Finite-size gap criteria for a qutrit chain with a matrix-product ground state

On an infinite chain with the states |0⟩, |1⟩, |2⟩, Ω has amplitudes ⋯A(s₁)A(s₂)⋯, where
A(0) = [[2,0], [−1,2]]
A(1) = [[0,0], [2,−1]]
A(2) = [[0,1], [−1,−2]]
In H = Σhᵢ, each h projects 2 adjacent sites on the kernel of their density matrix in Ω. Bound the bulk gap Δ.

All bounds are rounded outwards (lower ones down, upper ones up). The percentage width comes from the printed bounds, as does the percentage after “at least”, which is rounded down.

The entries of A(s₁)A(s₂) give the 2-site states that occur in Ω:
(1,1): 4|00⟩ − |20⟩ + 2|21⟩ − |22⟩
(1,2): 2|02⟩ + 2|20⟩ − |21⟩ − 2|22⟩
(2,1): −4|00⟩ + 4|01⟩ − 2|02⟩ + 5|10⟩ − 2|11⟩ + |12⟩ − 4|21⟩ + 2|22⟩
(2,2): 4|00⟩ − 2|01⟩ − 5|02⟩ − 2|10⟩ + |11⟩ + 4|12⟩ − 4|20⟩ + 2|21⟩ + 3|22⟩
They span 4 of 9 dimensions. Products of length 2 span all 2×2 matrices and 3 sites have exactly 4 zero-energy states. So on any longer stretch those differ only by their end indices, and Ω is the infinite chain's only one. The range of h is the orthogonal complement, spanned by these vectors:
|01⟩ + 2|11⟩
|01⟩ + 2|02⟩ − |10⟩ − |11⟩ + |12⟩ − |20⟩ + |22⟩
|00⟩ − 2|01⟩ + |02⟩ + |10⟩ − |12⟩ − |20⟩ − 2|21⟩ + |22⟩
2|00⟩ + |01⟩ − |02⟩ − 2|10⟩ − |11⟩ − 2|12⟩ + 2|20⟩ − 2|21⟩ + 2|22⟩
2|01⟩ − |02⟩ − 3|10⟩ − |11⟩ − |12⟩ − 2|20⟩ − 2|21⟩ − 2|22⟩

H² is H plus anticommutators, and only those of overlapping terms can be negative. Projectors obey {h₁,h₂} ≥ −c(h₁ + h₂), where c² is the largest eigenvalue x < 1 of h₁h₂. Its distinct blocks with such an x above 0:
On the 27 states connected to |000⟩ h₁ and h₂ have ranks 15 and 15; x = 0.682
So c ≤ 0.826: H² ≥ (1 − 2c)H has coefficient −0.652 and fails.

Finite-size criteria. Let εₘ be the least nonzero level of m consecutive terms. Here ε₅ ≥ 0.0894, so for weights wⱼ the translates of (Σwⱼhⱼ)² sum to at least ε₅(Σwⱼ)²H/5, by Cauchy–Schwarz. That sum counts the products of terms n apart with weight qₙ = Σwⱼwⱼ₊ₙ. Compared with q₁H², it lacks only products of commuting terms, which are ≥ 0, and h² = h bounds its excess.
Knabe's flat weights: w = (1, 1, 1, 1, 1), q = (5, 4, 3, 2, 1), so 4H² + H ≥ (5²/5)·0.0894H, which is empty unless ε₅ > 1/5.
Gosset and Mozgunov's j(m + 1 − j): w = (5, 8, 9, 8, 5), q = (259, 224, 154, 80, 25), so 224H² + 35H ≥ (35²/5)·0.0894H, which is empty unless ε₅ > 1/7.

The transfer map E(X) = ΣA(s)XA(s)ᵀ is [[4,0,0,1], [−2,4,−1,−2], [−2,−1,4,−2], [6,−2,−2,9]] on X₁₁,X₁₂,X₂₁,X₂₂. From (x − 2)(x − 3)(x − 5)(x − 11) = 0 its top eigenvalue is λ = 11, with left eigenvector L = [[4,−1], [−1,4]] and right R = [[1,−2], [−2,7]]. The next in modulus is 5, so the correlation length is 1.27.

One site has density matrix [[184,−112,−146], [−112,76,83], [−146,83,136]]/396. A single mode Σₓe^(ikx)(Oₓ − ⟨O⟩)Ω is orthogonal to Ω, so Δ is at most its energy f/S, where f and S are the Fourier sums over all x of ⟨O₀†HOₓ⟩ and of the connected Cₓ = ⟨O₀†Oₓ⟩. Cₓ and S come from unrounded values:
O | ⟨O⟩ | C₀, C₁, C₂ | f | k | S | Δ ≤
|0⟩⟨0| | 46/99 | 0.249, −28/9801, −0.000686 | 0.375 − 0.0829 cos k | 0 | 0.241 | 1.22
|0⟩⟨1| | −28/99 | 0.112, −28/9801, 0.00182 | 0.163 − 0.0386 cos k | 0 | 0.116 | 1.08
|0⟩⟨2| | −73/198 | 0.208, 0.0362, 0.0164 | 0.2705 − 0.03726 cos k | 0 | 0.3393 | 0.688
|1⟩⟨0| | −28/99 | 0.385, −28/9801, 0.00182 | 0.377 − 0.123 cos k | 0 | 0.388 | 0.655
|1⟩⟨1| | 19/99 | 0.155, −190/9801, −0.00352 | 0.1509 − 0.05186 cos k | π/3 | 0.1406 | 0.889
|1⟩⟨2| | 83/396 | 0.300, 0.0387, 0.0156 | 0.3029 − 0.1021 cos k | 0 | 0.4314 | 0.466
|2⟩⟨0| | −73/198 | 0.329, 0.0362, 0.0164 | 0.209 − 0.0533 cos k | 0 | 0.461 | 0.338
|2⟩⟨1| | 83/396 | 0.148, 0.0387, 0.0156 | 0.1003 − 0.02023 cos k | 0 | 0.2799 | 0.287
|2⟩⟨2| | 34/99 | 0.225, −445/9801, −85/9801 | 0.1393 − 0.06918 cos k | π/3 | 0.1924 | 0.545
Optimizing a plane wave of one tensor B that replaces the A's on 1, 2, 3, 4, 5 sites (8, 24, 72, 216, 648 parameters, 2 s) gives Δ ≤ 0.0628, 0.0622, 0.0619, 0.0619, 0.0618 at k = 0.

The lower bounds from each length follow, but no length makes a finite-size criterion positive. A semidefinite program also finds a γ for which H² − γH splits into positive m-term pieces and positive distant products, so Δ ≥ γ.
m | largest matrix | εₘ ≥ | unknowns in the program | γ | seconds
2 | 27 | 0.1743 | 15 | fails (≈ −0.38) | <0.01
3 | 81 | 0.1245 | 276 | 0.0308 | 0.09
4 | 243 | 0.1016 | 3003 | 0.0570 | 8
5 | 729 | 0.0894 | – | not run | 0.4

So 0.0570 ≤ Δ ≤ 0.0618, a width of 7.8% of the upper bound. The level ε₅ exceeds Δ by at least 44%.

Multiplying A(1) by t and rebuilding h gives these brackets, from γ on 3 terms and B on 4 sites:
t | correlation length | Δ
1/3 | 1.77 | 0 to 0.0125
1/2 | 1.64 | 0 to 0.0240
1 | 1.27 | 0.0308 to 0.0619
2 | 0.854 | 0.102 to 0.114
3 | 0.658 | 0.109 to 0.113